The transverse-field Ising model on a 10-site fragment of the face-centred cubic lattice, at Γ = 1

With Pauli matrices on 10 sites, H = C − Γ Σ Xᵢ and C = Σ J ZᵢZⱼ over 17 bonds:
J = 1 on the path 2–3–…–9, 1–3, 1–4, 3–5, 3–6, 4–6, 5–7, 5–8, 6–8, 7–10, 8–10
Bound the lowest energy E₀.

Bounds are rounded outwards (lower ones down, upper ones up), and the values g(b) are rounded down before they are summed. Errors come from the printed bounds.

C is least, −11, in 2 configurations, such as {3,4,7,8} down, which frustrates 3–4, 5–6, 7–8. So −11 − 10×1 = −21 ≤ E₀ ≤ −11. Give each site half of its bonds' energy, of size at most ½Σ|J|. Xᵢ anticommutes with that, so E₀ ≥ −2×√(1² + 0.5²) − 2×√(1² + 1²) − 2×√(1² + 2²) − 4×√(1² + 2.5²) ≥ −20.307. That ignores frustration. Sharing out only 0.45C, and bounding the rest by C's minimum, E₀ ≥ −0.55×11 − 2×√(1² + 0.225²) − 2×√(1² + 0.45²) − 2×√(1² + 0.9²) − 4×√(1² + 1.125²) ≥ −19.005.

No off-diagonal element is positive, so E₀ ≥ min Hψ/ψ over configurations, for any ψ > 0 (Barta). Take ψ = r^(C/2) with r = 0.73. If flipping site i raises C by 2bᵢ, then Hψ/ψ = Σ g(bᵢ) with g(b) = −b/2 − 0.73ᵇ, which is at least −2.708 at b = 5, −2.284 at 4, −1.89 at 3, −1.533 at 2, −1.23 at 1, −1 at 0, −0.87 at −1, −0.877 at −2, −1.071 at −3, −1.522 at −4, −2.324 at −5. The worst configuration at each value of C:
C | configurations | down spins of the worst | Hψ/ψ
−11 | 2 | {3,4,7,8} | 4g(3) + 4g(2) + 2g(1) ≥ −16.152
−9 | 4 | {2,3,4,7,8} | 3g(3) + 4g(2) + 2g(1) + g(−1) ≥ −15.132
−7 | 22 | {3,4,8} | g(5) + g(3) + 2g(2) + 4g(1) + g(0) + g(−2) ≥ −14.461
−5 | 112 | {3,4,7} | g(4) + g(3) + 2g(2) + 3g(1) + g(0) + g(−1) + g(−3) ≥ −13.871
−3 | 218 | {3,8} | 2g(5) + 2g(1) + 2g(0) + 2g(−1) + 2g(−2) ≥ −13.37
−1 | 228 | {3,7} | g(5) + g(4) + g(1) + 2g(0) + 3g(−1) + g(−2) + g(−3) ≥ −12.78
1 | 174 | {2,7,8} | g(3) + 2g(2) + 2g(1) + 2g(−1) + g(−2) + g(−3) + g(−4) ≥ −12.626
3 | 104 | {3,4} | g(3) + 2g(2) + g(1) + 3g(−1) + g(−2) + g(−4) + g(−5) ≥ −13.519
5 | 62 | {3…8} | 2g(2) + 2g(1) + 2g(−1) + 2g(−2) + 2g(−5) ≥ −13.668
7 | 52 | {3} | g(5) + g(1) + g(0) + g(−1) + 2g(−2) + 2g(−3) + g(−4) + g(−5) ≥ −13.55
9 | 26 | {1,3…8} | g(2) + 2g(1) + g(−1) + 2g(−2) + g(−3) + g(−4) + 2g(−5) ≥ −13.858
11 | 8 | {1,2} | g(2) + g(1) + 2g(−1) + 2g(−2) + g(−4) + 3g(−5) ≥ −14.751
13 | 6 | {1} | g(2) + 2g(−1) + 2g(−2) + g(−3) + g(−4) + 3g(−5) ≥ −14.592
15 | 4 | {2} | g(1) + g(−1) + 2g(−2) + g(−3) + 2g(−4) + 3g(−5) ≥ −14.941
17 | 2 | {} | 2g(−1) + 2g(−2) + 2g(−4) + 4g(−5) ≥ −15.834
So Barta's bound is E₀ ≥ −16.152.

The eigenvector certifies −13.66582 ≤ E₀ ≤ −13.66581. It has mean X ≈ 0.55, and weight ≈ 0.41 on the 2 minima of C. Optimized Barta and Rayleigh bounds, with sizes counted after symmetry, and errors from that upper end relative to the 2.66581 that it gains below −11:
  log ψ ∝ C (1 parameter): −16.126 (92%) and −13.129 (20%)
  a weight per bond (7 parameters): −14.614 (36%) and −13.379 (11%)
  + ZᵢZⱼ at distance 2 (14 parameters): −13.996 (12%) and −13.598 (2.5%)
  + all ZᵢZⱼ (21 parameters): −13.916 (9.4%) and −13.627 (1.5%)
  + any function of each bᵢ (29 parameters, 0.1 s): −13.798 (5.0%) and −13.646 (0.74%)
Minimizing ⟨H⟩ subject only to ⟨O†O⟩ ≥ 0 needs no enumeration. It gives −14.036 (14%; 68 moments) with O spanned by 1 and single Paulis, −14.036 (14%; 144 moments) with bond ZZ too and −13.698 (1.2%; 824 moments, 0.5 s) with all bond strings.

The two simple lower bounds at other fields, each retuned, with wC shared out among the sites and the rest bounded by C's minimum:
Γ | w | anticommutation ≥ | r | Barta ≥ | E₀ ≤
0.25 | 0.1 | −13.01 | 0.55 | −11.75 | −11.16
3 | 1 | −35.24 | 0.867 | −33.05 | −31.15
10 | 1 | −101.76 | 0.9532 | −101.06 | −100.39